Torsional levels of 2-fluorostyrene

Let φ be the C(also bonded to C and F)–C–C–C dihedral angle of 2-fluorostyrene (SMILES C=Cc1ccccc1F). In cm⁻¹, on 2π-periodic functions,

H = −(d/dφ)F(d/dφ) + V, F = 1.33 − 0.08 cos φ + 0.15 cos 2φ,
V = 533 + 176 cos φ − 574 cos 2φ − 112 cos 3φ + 113 cos 4φ − 18 cos 5φ.

V was fitted to MP2/def2-TZVP energies along a relaxed scan (rms error 10 cm⁻¹), and F to the inverse reduced moment of inertia; the rounded numbers define H. Let E₀ < E₁ < … be the levels whose states are even in φ. Bound the ground level E₀ and the spacings above it, and find what they prove about the shape of 2-fluorostyrene. All claims are about this model, not about experiment.

Bounds, including derived ones, the tabulated min U and any figure marked "at least", are rounded outwards (lower ones down, upper ones up). Percentages come from the printed numbers.

Between 0° and 180°, V peaks at 84° (1241.7) and 180° (26.0). The well at 0° has V = 118.00 and V″ = 1770.0, so its harmonic quantum is √(2·1.4000·1770.0) = 70.40 and its harmonic ground level 153.20. The well at 159° has V = 0.12 and V″ = 1370.7, so its harmonic quantum is √(2·1.5154·1370.7) = 64.45 and its harmonic ground level 32.35.

For any S(φ), Barta's inequality with exp S gives E₀ ≥ min U, where U = V − (FS′)′ − FS′². A cosine series S makes U a polynomial in cos φ, whose minimum is checked by Sturm's theorem.

S = −3 cos φ gives U ≈ 527.4 + 172.4 cos φ − 568.5 cos 2φ − 112.9 cos 3φ + 113.3 cos 4φ − 18.0 cos 5φ, with the minima 114 at 0° and 2.3 at 158°.

S = −17.6 cos φ − 3.9 cos 2φ gives a U with the minima 6.2 at 28° and 5.4 at 159°.

S = −13.59 cos φ + 5.5 cos 2φ + 4 cos 3φ gives a U with the minima 19.15 at 23°, 17.80 at 118° and 14.96 at 161°.

cosines in S | best min U found | distance to the upper bound 20.328378, relative to the zero-point energy 20.2 | time
1 | 2.2 | 90% | 90 ms
2 | 5.4 | 74% | 100 ms
3 | 14.9 | 27% | 100 ms
4 | 19.0 | 6.6% | 200 ms
6 | 19.69 | 3.2% | 300 ms
8 | 20.17 | 0.78% | 500 ms
12 | 20.309 | 0.096% | 900 ms

Excited levels need another argument. Keep cos mφ for m ≤ M. Within the omitted waves H ≥ 1.17m², and only the first 5 of them couple back, so a finite matrix bounds every level from below. That floor passes E₂ only from m ≈ √(153.0/1.17) = 11.4. The upper ends are Ritz values, and the results after this table use M = 30. Rows that would repeat the one above are left out.

M | E₀ | E₂ | time
6 | [−123, 23] | [20, 173] | 8 ms
12 | [20.24, 20.35] | [81, 154] | 10 ms
18 | [20.32830, 20.32846] | [152.98054, 152.98094] | 20 ms
24 | [20.328377, 20.328378] | [152.980849, 152.980850] | 20 ms

In this table Barta's bound with 4 cosines is passed at M = 12. The lowest harmonic level, 32.35, is too high by at least 12.

With E₁ in [77.7331, 77.7332], the spacing E₁ − E₀ is 57.404 to 57.405. The same truncation works in the other sector, where the bounds are subtracted before rounding. Among sin mφ, the lowest level is 16.118 to 16.119 above E₀. E₀ is about 5.7 below the lowest peak, at 180°.

Which levels belong to the well at 0°? A Ritz vector's residual, over the certified distance to the neighbouring levels, bounds the error in any probability (Davis–Kahan), here by 2×10⁻⁵. The weights from 0° to 84°, with its symmetric images, are:

level | energy | weight
E₀ | [20.328377, 20.328378] | ≤ 0.001
E₁ | [77.7331, 77.7332] | ≤ 0.001
E₂ | [152.980849, 152.980850] | ≥ 0.999

So E₂ is the first of these levels to lie mostly in that range, and it is below the well's rim, 1241.7. That conformer of 2-fluorostyrene is 132.65 to 132.66 cm⁻¹ above the ground level. Against the well at 159°, the minima alone would say 117.88, and the harmonic levels 120.85.

Gaps and ratios use the printed bounds unless stated. Intermediate decimals and uncertified values are each rounded from full precision, but the harmonic levels and the differences between wells use the printed ones.